A one-dimensional cluster A₂BC with contact forces

The real line holds two bosons A of mass 1, one particle B of mass 1 and one particle C of mass 2. H = Σpᵢ²/2mᵢ + Σgᵢⱼδ(xᵢ − xⱼ) over six pairs (ħ = 1), where g(AA) = −1, g(AB) = −4, g(AC) = −1 and g(BC) = −1. Is A₂BC stable, and where is the bottom E of its spectrum?

Decimal bounds, including those on the margin of stability, are rounded outwards (lower ones down, upper ones up). Percentages come from the printed bounds.

A pair of reduced mass μ has the cusp exp(−κ|x|), with κ = −μg: κ(AA) = 1 × 1/2 = 1/2, κ(AB) = 4 × 1/2 = 2, κ(AC) = 1 × 2/3 = 2/3 and κ(BC) = 1 × 2/3 = 2/3. So A₂ is bound at −½ × 1/2 × 1 = −1/4, AB is bound at −½ × 2 × 4 = −4, AC is bound at −½ × 2/3 × 1 = −1/3 and BC is bound at −½ × 2/3 × 1 = −1/3.

Hall–Post: the internal kinetic energy is the sum of the pairs' relative ones with weights (mᵢ + mⱼ)/5, and each weight divides that pair's energy. That gives E ≥ −(1/4)/(2/5) − 2 × 4/(2/5) − 2 × (1/3)/(3/5) − (1/3)/(3/5) = −535/24 ≥ −22.2917.

Barta: E is at least the least Hψ/ψ of any positive ψ. The product ψ of the six cusps cancels every δ, and decays in each gap at the rate a = Σκ of the pairs spanning it. With vᵢ = −∂ᵢ ln ψ/mᵢ, the six orderings up to reflection have
ordering | a | v | Hψ/ψ = −Σ½mv² | probability
AABC | 19/6, 16/3, 2 | −19/6, −13/6, 10/3, 1 | −361/72 − 169/72 − 50/9 − 1 = −167/12 | 0.1909
AACB | 19/6, 16/3, 14/3 | −19/6, −13/6, 1/3, 14/3 | −361/72 − 169/72 − 1/9 − 98/9 = −661/36 | 0.0818
ABAC | 19/6, 23/6, 2 | −19/6, −2/3, 11/6, 1 | −361/72 − 2/9 − 121/72 − 1 = −95/12 | 0.2656
ABCA | 19/6, 23/6, 19/6 | −19/6, −2/3, 1/3, 19/6 | −361/72 − 2/9 − 1/9 − 361/72 = −373/36 | 0.1677
ACAB | 19/6, 23/6, 14/3 | −19/6, −1/3, −5/6, 14/3 | −361/72 − 1/9 − 25/72 − 98/9 = −589/36 | 0.1138
BAAC | 14/3, 23/6, 2 | −14/3, 5/6, 11/6, 1 | −98/9 − 25/72 − 121/72 − 1 = −167/12 | 0.1802
The least value, in AACB, proves E ≥ −661/36 ≥ −18.3612. The probabilities go as 1/Πa, and averaging with their unrounded values gives E ≤ −132147/10684 ≤ −12.3686.

The v need not be a gradient. Squaring ∂ᵢ + mᵢvᵢ proves E ≥ −max Σ½mv² whenever the separation speeds of two neighbours, before and after their exchange, add up to at least −2g: 2 for AA, 8 for AB, 2 for AC and 2 for BC. The optimum rounds to this, with v reversed and negated in mirror images.
ordering | v | Σ½mv²
AABC | −3.16, −2.16, 2.73, 1.29 | 12.71615
AACB | −2.76, −1.76, 0.36, 3.8 | 12.7072
ABAC | −3.99, −0.97, 2.14, 1.42 | 12.7367
ABCA | −3.78, −0.49, 0.51, 3.23 | 12.7408
ACAB | −2.73, −0.43, −0.55, 4.16 | 12.7154
BAAC | −4.46, 0.52, 1.52, 1.22 | 12.7246
In ABAC, for instance, AB has 3.02 + 4.98 = 8 with BAAC, BA has 3.11 + 4.89 = 8 with AABC and AC has −0.72 + 2.72 = 2 with ABCA. Hence E ≥ −12.7408.

For an upper bound, let the rate in a gap depend freely on the two groups that it separates: a = 3.3 for A–ABC, 4.4 for B–A₂C, 2.4 for C–A₂B, 5.3 for A₂–BC and 4.1 for AB–AC.
ordering | probability | v | Σ½mv² | contacts Σga
AABC | 0.1834 | −3.3, −2, 2.9, 1.2 | 13.09 | −3.3 − 21.2 − 2.4 = −26.9
AACB | 0.1000 | −3.3, −2, 0.45, 4.4 | 17.33 | −3.3 − 5.3 − 4.4 = −13
ABAC | 0.2371 | −3.3, −0.8, 1.7, 1.2 | 8.650 | −13.2 − 16.4 − 2.4 = −32
ABCA | 0.1724 | −3.3, −0.8, 0.4, 3.3 | 11.37 | −13.2 − 4.1 − 3.3 = −20.6
ACAB | 0.1293 | −3.3, −0.4, −0.3, 4.4 | 15.33 | −3.3 − 4.1 − 17.6 = −25
BAAC | 0.1778 | −4.4, 0.3, 1.7, 1.2 | 12.61 | −17.6 − 4.1 − 2.4 = −24.1
The unrounded entries give E ≤ −12.5198, and sums of 3, 8 and 24 such functions, with identical particles told apart and then symmetrized, give −12.5536, −12.5917 and −12.6046 (1.4 s).

Against E ≤ −12.6046, relative gaps are 77% for Hall–Post, 46% for Barta and 0.95% for the unrounded v, whose bound is −12.7246 (20 ms). Uncertified, the optimum's multipliers (and the trial state) give probability 0.195 (0.220) to ABAC, 0.182 (0.183) to AABC and 0.174 (0.172) to BAAC, the trial state's three likeliest orderings, while ⟨δ⟩ is 1.60 (1.66) for AA, 2.39 (2.35) for AB, 1.53 (1.54) for AC and 1.67 (1.63) for BC.

The same bound on the fragments gives thresholds of at least −9.8386 for C + A₂B, at least −5.4036 for A + ABC, −13/3 for AB + AC, at least −1.2223 for B + A₂C and −7/12 for A₂ + BC. So A₂BC is stable, by at least 2.7660, or about 22% of |E|.